Certified bond orders and spin correlations of 1-phenylhexatriene in the Hubbard model

The molecule is C₁₂H₁₂, with the SMILES C=CC=CC=Cc1ccccc1. Its 12 carbons, numbered in that order, have one π orbital each, and the 12 bonds are 1–2–…–12 and 7–12. The Hamiltonian is H = −Σ tᵢⱼhᵢⱼ + U Σ nᵢ↑nᵢ↓, where hᵢⱼ = Σσ (c†ᵢσ cⱼσ + h.c.) hops along a bond. The hopping tᵢⱼ is 1.1 on 1–2, 3–4 and 5–6, 0.9 on 2–3, 4–5 and 6–7, and 1 on the other bonds, with U = 3.

Consider the lowest state of this finite lattice model with 12 π electrons and total spin S = Sᶻ = 0, or the equal mixture if there are several. We bound its expectation values of 12 local operators X, such as h₁₂, n₁↑n₁↓ and S₁·S₂. A bond's order is ⟨hᵢⱼ⟩/2.

Bounds are rounded outwards (lower ones down, upper ones up, after a tiny safety margin that can shift even round values). Ratios and percentages come from the printed numbers.

The Hückel levels are ±2.135, ±1.799, ±1.419, ±1.008, ±1 and ±0.484, so 12 free electrons close a shell below a gap of 0.968. Atom by atom, the frontier orbitals are (0.42, 0.19, −0.42, −0.34, 0.33, 0.42, −0.18, −0.23, 0.06, 0.26, 0.06, −0.23) at −0.484 and (0.42, −0.19, −0.42, 0.34, 0.33, −0.42, −0.18, 0.23, 0.06, −0.26, 0.06, 0.23) at 0.484. A Lanczos vector of spin 0 over 853,776 determinants shows that the lowest singlet has ⟨H⟩ ≤ −8.7225, against −7.2316 for the best determinant found, a correlation energy of 1.4909. So that singlet's ⟨X⟩ lies between the least and greatest values over all moments that obey its ceiling on ⟨H⟩, make ⟨A†B⟩ a positive semidefinite matrix, and have ⟨A†Z⟩ = 0 for Z = Σnᵢ − 12 and the total Sᶻ and S⁺. They are also invariant under spin rotations, particle–hole conjugation and the symmetry (8↔12, 9↔11). A and B run over 1, cᵢσ, nᵢ, nᵢ↑nᵢ↓, cᵢ↑cᵢ↓ and the spins Sᵢ and the families below, together with adjoints, spin-rotated images and i ↔ j.

level | added | moments | ⟨H⟩ ≥ | room under the ceiling | room/correlation energy | seconds for all X
1 | nᵢ↓cᵢ↑ on the 12 atoms | 296 | −9.4331 | 0.7106 | 48% | 2.2
2 | Sᶻᵢcⱼ↑ + S⁻ᵢcⱼ↓ on the 12 bonds | 525 | −9.0278 | 0.3053 | 20% | 5.2
3 | Sᶻᵢcₖ↑ + S⁻ᵢcₖ↓ on the 13 pairs i, k two bonds apart; nᵢcⱼ↑ on the 12 bonds; c†ᵢσ cⱼσ′ and cᵢσ cⱼσ′ on the 12 bonds | 1653 | −8.8895 | 0.1670 | 11% | 58
4 | stationarity conditions, ⟨[H, A†B]⟩ = 0, true of any eigenstate, for A and B of the form cᵢ↑ or nᵢ↓cᵢ↑ | 1707 | −8.8833 | 0.1608 | 11% | 73

Each end of each interval on ⟨X⟩ has its own verified certificate.

X | free electrons | level 1 | level 2 | level 3 | level 4 | symmetry-averaged trial state
h₁₂ | 1.820 | [0.25, 2.00] | [0.77, 1.94] | [0.997, 1.870] | [1.210, 1.633] | 1.567
h₂₃ | 0.815 | [−0.30, 1.74] | [0.03, 1.43] | [0.178, 1.234] | [0.357, 1.027] | 0.643
h₃₄ | 1.671 | [0.11, 1.96] | [0.68, 1.87] | [0.939, 1.799] | [1.110, 1.614] | 1.492
h₄₅ | 0.856 | [−0.28, 1.77] | [0.07, 1.47] | [0.225, 1.265] | [0.377, 1.075] | 0.669
h₅₆ | 1.682 | [0.12, 1.96] | [0.68, 1.86] | [0.935, 1.795] | [1.104, 1.616] | 1.499
h₆₇ | 0.768 | [−0.31, 1.69] | [0.03, 1.39] | [0.197, 1.197] | [0.351, 1.008] | 0.626
h₁₂ − h₆₇ | 1.052 | [−0.86, 2.00] | [−0.22, 1.64] | [0.087, 1.469] | [0.374, 1.230] | 0.941
n₁↑n₁↓ | 0.250 | [0.00, 0.36] | [0.02, 0.24] | [0.042, 0.197] | [0.082, 0.135] | 0.112
n₇↑n₇↓ | 0.250 | [0.02, 0.37] | [0.06, 0.27] | [0.084, 0.234] | [0.123, 0.206] | 0.159
S₁·S₂ | −0.310 | [−0.74, 0.74] | [−0.68, −0.19] | [−0.639, −0.296] | [−0.554, −0.349] | −0.519
S₆·S₇ | −0.055 | [−0.71, 0.71] | [−0.46, 0.14] | [−0.340, 0.084] | [−0.303, 0.075] | −0.081
S₈·S₁₀ | 0.000 | [−0.69, 0.69] | [−0.40, 0.64] | [−0.084, 0.136] | [−0.076, 0.130] | 0.072

Level 2 proves that the interaction lowers ⟨n₁↑n₁↓⟩. Level 3 proves that bond 1–2 has a higher order than 6–7 and that the interaction lowers ⟨n₇↑n₇↓⟩. Level 4 proves that the interaction lowers ⟨S₁·S₂⟩. No level proves that the spins on atoms 8 and 10 are ferromagnetically correlated, as in the trial state. Subtracting level 4's intervals of h₁₂ and h₆₇ would give [0.202, 1.282], 1.26 times as wide as bounding the difference itself. Stationarity narrows the intervals by 6% for S₈·S₁₀ up to 66% for n₁↑n₁↓.

A worse trial state raises the ceiling. At level 3 the interval for h₆₇ then grows like this:

ceiling raised by | room | interval | width/√room
0 | 0.1670 | [0.197, 1.197] | 2.4
0.2 | 0.3670 | [−0.050, 1.410] | 2.4
0.5 | 0.6670 | [−0.316, 1.613] | 2.4
3 | 3.1670 | [−1.495, 2.001] | 2.0

From the first row to the third, the width goes as the room to the power 0.47, near the ½ expected if the least energy at fixed ⟨X⟩ is quadratic in ⟨X⟩.